Free energy of a three-colour plaquette model on the square lattice

Each site of the infinite square lattice has one of the colours a, b, c. Counting the distinct colours in it, each 2×2 block has Boltzmann weight 1 with one colour or three colours; 2 with two colours. Bound κ = lim Z^(1/N), where Z sums these weights on a rectangle of N sites with free boundaries. The free energy per site is −kT ln κ.

Bounds are rounded outwards (lower ones down, upper ones up), and the gaps between them come from the printed numbers.

Let λₙ and μₙ be the growth factors of Z per row on an open strip and on a cylinder, with rows of n sites. Building Z column by column instead uses a matrix S that is symmetric, because the weights are mirror symmetric. Rayleigh's principle for S, with half of a strip as trial vector, gives κ^(n−m) ≥ λₙ/λₘ for odd m < n, and tr Sⁿ gives κⁿ ≤ μₙ for even n (Calkin–Wilf).

Each growth factor is the top eigenvalue of a transfer matrix T. Rows equivalent under spatial symmetry or any permutation of the states form one class. Entry (i, j) sums the weights of all rows of class j that can follow one of class i.

Strip of 1, on a alone: λ₁ = 3.
Strip of 2, on aa, ab: T = [5 10; 5 8], so λ₂ = (13 + √209)/2 ≈ 13.728.
Cylinder of 2, joined both ways round, on aa, ab: T = [9 18; 9 12], so μ₂ = (21 + 3√73)/2 ≈ 23.316.
Strip of 3, on aaa, aab, aba, abc: T = [9 32 18 16; 8 30 14 13; 9 28 12 10; 8 26 10 11] has the characteristic factor x³ − 61x² − 138x + 368, so λ₃ ≈ 63.095.
Cylinder of 3, on aaa, aab, abc: T = [17 84 24; 14 69 16; 12 48 16] has the characteristic factor x³ − 102x² + 317x + 720, so μ₃ ≈ 98.715.
Strip of 4, on aaaa, aaab, aaba, aabb, aabc, abab, abac, abba, abbc, abca: T = [17 56 56 24 56 34 56 28 24 24; 14 49 53 28 48 26 45 22 20 20; 14 53 44 23 39 22 36 25 23 16; 12 56 46 22 40 24 46 28 29 22; 14 48 39 20 39 16 37 20 23 19; 17 52 44 24 32 20 28 22 18 12; 14 45 36 23 37 14 30 17 19 14; 14 44 50 28 40 22 34 19 16 16; 12 40 46 29 46 18 38 16 17 17; 12 40 32 22 38 12 28 16 17 16] maps (16, 14, 13, 14, 12, 12, 11, 12, 12, 10) to (4680, 4078, 3724, 4060, 3456, 3440, 3158, 3580, 3508, 2940), so 3724/13 ≤ λ₄ ≤ 3580/12. Numerically, λ₄ ≈ 289.94.
Cylinder of 4, on aaaa, aaab, aabb, aabc, abab, abac: T = [33 192 80 160 66 96; 24 166 80 120 42 61; 20 160 80 116 40 58; 20 120 58 117 20 50; 33 168 80 80 36 36; 24 122 58 100 18 43] maps (54, 43, 41, 33, 39, 32) to (24244, 19264, 18484, 14859, 17482, 14298), so 14298/32 ≤ μ₄ ≤ 18484/41. Numerically, μ₄ ≈ 448.94.

Each eigenvalue lies between a Rayleigh quotient and the largest ratio (Tv)ᵢ/vᵢ of a positive vector (Collatz–Wielandt), and what follows uses those enclosures unrounded, or the exact values. The table takes the best m, and gives the least gap so far in ln κ over the estimated entropy, Δ ≈ 1.04 per site.
n | m | κ ≥ | κ ≤ | gap/Δ | time
2 | 1 | 4.5761 | 4.8287 | 5.2% | <0.01 s
3 | 1 | 4.5860 | – | 5.0% | <0.01 s
4 | 3 | 4.5953 | 4.6031 | 0.16% | <0.01 s
5 | 3 | 4.5954 | – | 0.16% | <0.01 s
6 | 5 | 4.59545 | 4.59590 | 0.0094% | 0.01 s
7 | 5 | 4.59545 | – | 0.0094% | 0.01 s
8 | 7 | 4.595451 | 4.595484 | 0.00069% | 0.1 s
9 | 7 | 4.595451 | – | 0.00069% | 0.1 s
10 | 9 | 4.5954514 | 4.5954542 | 5.9×10⁻⁵% | 1 s
11 | 9 | 4.5954514 | – | 5.9×10⁻⁵% | 0.8 s
12 | 11 | 4.59545149 | 4.59545173 | 5.0×10⁻⁶% | 12 s

Parity matters here: λ₃/λ₂ = 4.59592 exceeds κ.

Altogether 1.525067007 ≤ ln κ ≤ 1.525067061. With all weights raised to the powers 1 ∓ 0.001, μ₁₂ gives κ ≤ 4.59320386 and κ ≤ 4.59770123. As ln κ is convex in that power, chords to κ ≥ 4.59545149 bound its slope, the mean log weight per site: 0.48921 ≤ ⟨ln w⟩ ≤ 0.48944. So the entropy has 1.03562 ≤ ln κ − ⟨ln w⟩ ≤ 1.03586.